Diffusion coefficient of a lattice gas whose particles have two internal states

Each site of an infinite chain is empty (0) or holds one particle, in state X or Y. Strings of adjacent sites change at these rates, which add where two rules make the same change:
X0 ⇌ 0X: 1 both ways
X0 ⇌ Y0: 2 forward, 2/3 back
0X ⇌ 0Y: 2 forward, 2/3 back
In equilibrium the sites are independent, and 0, X, Y have probabilities 1/5, 1/5, 3/5. Particles are conserved, so there is no gap: if nothing else is conserved, hydrodynamics predicts that a wave of small wave number k relaxes at the rate Dk². Bound the Green–Kubo coefficient D.

Bounds are rounded outwards (lower ones down, upper ones up). Percentages come from the printed bounds, and the one after “at least” is rounded down.

The density is 4/5, and the particle number's variance per site is χ = 4/25. By the Varadhan–Spohn formula, Dχ is the infimum of ΣPc(d + δG)². The sum is over the forward moves, of probability P, rate c and particle displacement d, and δG is the change in any weighted count G of local patterns. G = 0 gives Dχ ≤ (1/25) = 1/25, so D ≤ 1/4.

Upper bounds. Let N count a pattern, with * for any site. Scaling one count optimally removes b²/A, where b = ΣPc·d·δG and A = ΣPc·δG². For G = N(XY) − N(YX), the flux Pc splits by (d, δG), apart from (0, 0), as (0, −1): 8/125, (0, 1): 8/125, (1, 0): 4/625, (1, 1): 12/625, (1, 2): 9/625. The distinct gains from a pattern of up to 3 sites that contains no 0, alone or less its mirror image:
G | b | A | D ≤
N(XY) | 3/125 | 11/125 | 0.2091
N(XXY) | 3/625 | 11/625 | 0.2419
N(XYY) | 9/625 | 33/625 | 0.2255
N(XY) − N(YX) | 6/125 | 128/625 | 0.1797
N(XXY) − N(YXX) | 6/625 | 568/15625 | 0.2342
N(XYY) − N(YYX) | 18/625 | 0.11597 | 0.2053
Together, N(XY) − N(YX) and N(X*Y) − N(Y*X) have A = [[128,−12], [−12,56]]/625 and b = (6/125, 0). The weights −A⁻¹b = (−105/439, −45/878) remove b·A⁻¹b, and give D ≤ 0.1783.

Lower bounds. Take other reversible rates a, of either sign, on the same moves, such that forward minus backward rates in a window equal h(window less its last site) − h(window less its first). Then ΣPa·δG = 0 for every G, and Cauchy–Schwarz gives Dχ ≥ (ΣPad)²/Σ(Pa²/c).
With each rule padded to 2 sites, take a = 4 for X0→0X (c = 1), −3 for X0→Y0 (c = 2), 3 for 0X→0Y (c = 2). Here c counts only the rules as padded. Then h = [X] + [Y], where brackets test a pattern. So Dχ ≥ (4/25)²/(1), and D ≥ 4/25.
With each rule padded to 4 sites, take a = 24 for 0X00→00X0 (c = 1), 20 for 0X0X→00XX (c = 1), 20 for 0X0Y→00XY (c = 1), 20 for XX00→X0X0 (c = 1), 16 for XX0X→X0XX (c = 1), 16 for XX0Y→X0XY (c = 1), 20 for YX00→Y0X0 (c = 1), 16 for YX0X→Y0XX (c = 1), 16 for YX0Y→Y0XY (c = 1), −3 for 0X00→0Y00 (c = 2), −15 for XX00→XY00 (c = 2), −12 for XX0X→XY0X (c = 2), −12 for XX0Y→XY0Y (c = 2), −15 for YX00→YY00 (c = 2), −12 for YX0X→YY0X (c = 2), −12 for YX0Y→YY0Y (c = 2), 3 for 00X0→00Y0 (c = 2), 15 for 00XX→00YX (c = 2), 15 for 00XY→00YY (c = 2), 12 for X0XX→X0YX (c = 2), 12 for X0XY→X0YY (c = 2), 12 for Y0XX→Y0YX (c = 2), 12 for Y0XY→Y0YY (c = 2), and otherwise 0. Here c counts only the rules as padded. Then h = 21[*X*] − 16[*XX] − 16[*XY] + [*Y*] + 4[*YX] + 4[*YY] + [X*X] + [X*Y] − 16[XX*] + 15[XXX] + 15[XXY] + 4[XY*] − 5[XYX] − 5[XYY] + [Y*X] + [Y*Y] − 16[YX*] + 15[YXX] + 15[YXY] + 4[YY*] − 5[YYX] − 5[YYY]. So Dχ ≥ (88/125)²/(2217/125), and D ≥ 0.1746.

Optimizing over all patterns, or all such rates, within a window:
sites | independent choices of a | D ≥ | D ≤ | seconds
2 | 1 | 0.1600 | 0.1797 | <0.01
3 | 1 | 0.1600 | 0.1778 | <0.01
4 | 4 | 0.1746 | 0.1771 | 0.02
5 | 8 | 0.1747 | 0.1768 | 0.4
6 | 29 | 0.1755 | – | 0.5

So 0.1755 ≤ D ≤ 0.1768, a width of 0.74% of the upper bound. The uncorrelated estimate G = 0 is too high by at least 41%. With the same rates at other densities (a on 5 sites, G on 4):
density | bound from G = 0 | D ≥ | D ≤
4/13 | 0.2500 | 0.2174 | 0.2193
4/7 | 0.2500 | 0.1933 | 0.1958
12/13 | 0.2500 | 0.1655 | 0.1675
36/37 | 0.2500 | 0.1619 | 0.1636